Overlapping pair projectors on a graph of six sites and nine bonds

Each site has d states, and Pᵢⱼ projects two sites on the pair state (i,j) = Σₖ|kk⟩/√d. Enclose the lowest eigenvalue E₀ of
  (a) H = −3P₁₂ − 3P₁₃ − 2P₂₄ − 2P₃₄ − P₃₅ − P₃₆ − 3P₄₅ − 3P₄₆ − P₅₆, with d = 3
  (b) H = −4P₁₂ − 3P₁₃ − 3P₂₄ − 4P₃₄ − 4P₃₅ − 4P₃₆ − 4P₄₅ − 4P₄₆ − 4P₅₆, with d = 4
  (c) H = −2P₁₂ − P₁₃ − P₂₄ − 2P₃₄ − 2P₃₅ − 2P₃₆ − P₄₅ − P₄₆ − 2P₅₆, with d = 3

Bounds, including intermediate ones, are rounded outwards (lower ones down, upper ones up). Percentages come from the rounded numbers as printed.

(a) Giving each term its own lowest eigenvalue, E₀ ≥ −19. Two projectors that share a site obey PP′P = P/d², so their ranges overlap by 1/d. Divide each bond's coupling into weights w for its two ends. Around one site, Σ wP is then at most the top eigenvalue of the Gram matrix with diagonal w and other entries √(ww′)/d. That matrix is diagonal plus rank one, so a number λ, no less than any w, is at least that eigenvalue if Σ w/(dλ − (d − 1)w) ≤ 1. Split −H into the left sides of
  3P₁₂ + (5/2)P₁₃ ≤ 3.7, as 3/5.1 + 2.5/6.1 ≤ 0.9981
  (1/2)P₁₃ + (1/2)P₃₄ + (1/2)P₃₅ + (1/2)P₃₆ ≤ 1, as 0.5/2 + 0.5/2 + 0.5/2 + 0.5/2 = 1
  2P₂₄ + (3/2)P₃₄ + (5/2)P₄₅ + (5/2)P₄₆ ≤ 4.33, as 2/8.99 + 1.5/9.99 + 2.5/7.99 + 2.5/7.99 ≤ 0.9985
  (1/2)P₃₅ + (1/2)P₄₅ + (1/2)P₅₆ ≤ 5/6, as 0.5/1.5 + 0.5/1.5 + 0.5/1.5 = 1
  (1/2)P₃₆ + (1/2)P₄₆ + (1/2)P₅₆ ≤ 5/6, as 0.5/1.5 + 0.5/1.5 + 0.5/1.5 = 1
So E₀ ≥ −3209/300 ≥ −10.6967.

For an upper bound, take 2a + 2b + c with a = (1,2)(3,5)(4,6), b = (1,2)(3,6)(4,5), c = (1,3)(2,4)(5,6). Two such products, drawn together, form loops, and overlap by d^(loops − pairs). Pᵢⱼ multiplies that by 1 if i and j are an odd number of steps apart on a loop, by 1/d if an even number, and by 1/d² if on different loops. So
  ⟨a|H|a⟩ = −(7 + 12/9) = −25/3
  ⟨a|b⟩ = 1/3, ⟨a|H|b⟩ = −(1/3)(11 + 3/3 + 5/9) = −113/27
  ⟨a|c⟩ = 1/9, ⟨a|H|c⟩ = −(1/9)(15 + 4/3) = −49/27
  ⟨b|H|b⟩ = −(7 + 12/9) = −25/3
  ⟨b|c⟩ = 1/9, ⟨b|H|c⟩ = −(1/9)(15 + 4/3) = −49/27
  ⟨c|H|c⟩ = −(6 + 13/9) = −67/9
and ⟨H⟩ = [4·(−25/3) + 8·(−113/27) + 4·(−49/27) + 4·(−25/3) + 4·(−49/27) − 67/9]/[4 + 8·(1/3) + 4·(1/9) + 4 + 4·(1/9) + 1] = −1099/113 ≤ −9.7256.

Hence −10.6967 ≤ E₀ ≤ −9.7256, a gap of 13% of the trial energy's depth below the spectrum's mean (at −19/9). Numerically (uncertified) E₀ ≈ −10.3720, so the upper bound has 67% of the slack.

(b) Term by term, E₀ ≥ −34. Split −H into the left sides of
  2P₁₂ + (3/2)P₁₃ ≤ 2.25, as 2/3 + 1.5/4.5 = 1
  2P₁₂ + (3/2)P₂₄ ≤ 2.25, as 2/3 + 1.5/4.5 = 1
  (3/2)P₁₃ + 2P₃₄ + 2P₃₅ + 2P₃₆ ≤ 3.32, as 1.5/8.78 + 2/7.28 + 2/7.28 + 2/7.28 ≤ 0.9951
  (3/2)P₂₄ + 2P₃₄ + 2P₄₅ + 2P₄₆ ≤ 3.32, as 1.5/8.78 + 2/7.28 + 2/7.28 + 2/7.28 ≤ 0.9951
  2P₃₅ + 2P₄₅ + 2P₅₆ ≤ 3, as 2/6 + 2/6 + 2/6 = 1
  2P₃₆ + 2P₄₆ + 2P₅₆ ≤ 3, as 2/6 + 2/6 + 2/6 = 1
So E₀ ≥ −17.14.

For an upper bound, take a + b + c with a = (1,2)(3,4)(5,6), b = (1,2)(3,5)(4,6), c = (1,2)(3,6)(4,5). So
  ⟨a|H|a⟩ = −(12 + 22/16) = −107/8
  ⟨a|b⟩ = 1/4, ⟨a|H|b⟩ = −(1/4)(20 + 8/4 + 6/16) = −179/32
  ⟨a|c⟩ = 1/4, ⟨a|H|c⟩ = −(1/4)(20 + 8/4 + 6/16) = −179/32
  ⟨b|H|b⟩ = −(12 + 22/16) = −107/8
  ⟨b|c⟩ = 1/4, ⟨b|H|c⟩ = −(1/4)(20 + 8/4 + 6/16) = −179/32
  ⟨c|H|c⟩ = −(12 + 22/16) = −107/8
and ⟨H⟩ = [−107/8 + 2·(−179/32) + 2·(−179/32) − 107/8 + 2·(−179/32) − 107/8]/[1 + 2·(1/4) + 2·(1/4) + 1 + 2·(1/4) + 1] = −131/8 = −16.375.

Hence −17.14 ≤ E₀ ≤ −16.375, a gap of 5.4% of the trial energy's depth below the spectrum's mean (at −17/8). Numerically E₀ ≈ −16.6882, so the lower bound has 59% of the slack.

(c) Term by term, E₀ ≥ −14. Split −H into the left sides of
  2P₁₂ + P₂₄ ≤ 2.19, as 2/2.57 + 1/4.57 ≤ 0.9971
  P₁₃ + 2P₃₄ + (3/2)P₃₅ + (3/2)P₃₆ ≤ 3.09, as 1/7.27 + 2/5.27 + 1.5/6.27 + 1.5/6.27 ≤ 0.9956
  (1/2)P₃₅ + P₄₅ + P₅₆ ≤ 1.46, as 0.5/3.38 + 1/2.38 + 1/2.38 ≤ 0.9883
  (1/2)P₃₆ + P₄₆ + P₅₆ ≤ 1.46, as 0.5/3.38 + 1/2.38 + 1/2.38 ≤ 0.9883
So E₀ ≥ −41/5 = −8.2.

For an upper bound, take 2a + b + c with a = (1,2)(3,4)(5,6), b = (1,2)(3,5)(4,6), c = (1,2)(3,6)(4,5). So
  ⟨a|H|a⟩ = −(6 + 8/9) = −62/9
  ⟨a|b⟩ = 1/3, ⟨a|H|b⟩ = −(1/3)(9 + 3/3 + 2/9) = −92/27
  ⟨a|c⟩ = 1/3, ⟨a|H|c⟩ = −(1/3)(9 + 3/3 + 2/9) = −92/27
  ⟨b|H|b⟩ = −(5 + 9/9) = −6
  ⟨b|c⟩ = 1/3, ⟨b|H|c⟩ = −(1/3)(8 + 4/3 + 2/9) = −86/27
  ⟨c|H|c⟩ = −(5 + 9/9) = −6
and ⟨H⟩ = [4·(−62/9) + 4·(−92/27) + 4·(−92/27) − 6 + 2·(−86/27) − 6]/[4 + 4·(1/3) + 4·(1/3) + 1 + 2·(1/3) + 1] = −494/63 ≤ −7.8412.

Hence −8.2 ≤ E₀ ≤ −7.8412, a gap of 5.7% of the trial energy's depth below the spectrum's mean (at −14/9). Numerically E₀ ≈ −7.9678, so the lower bound has 65% of the slack.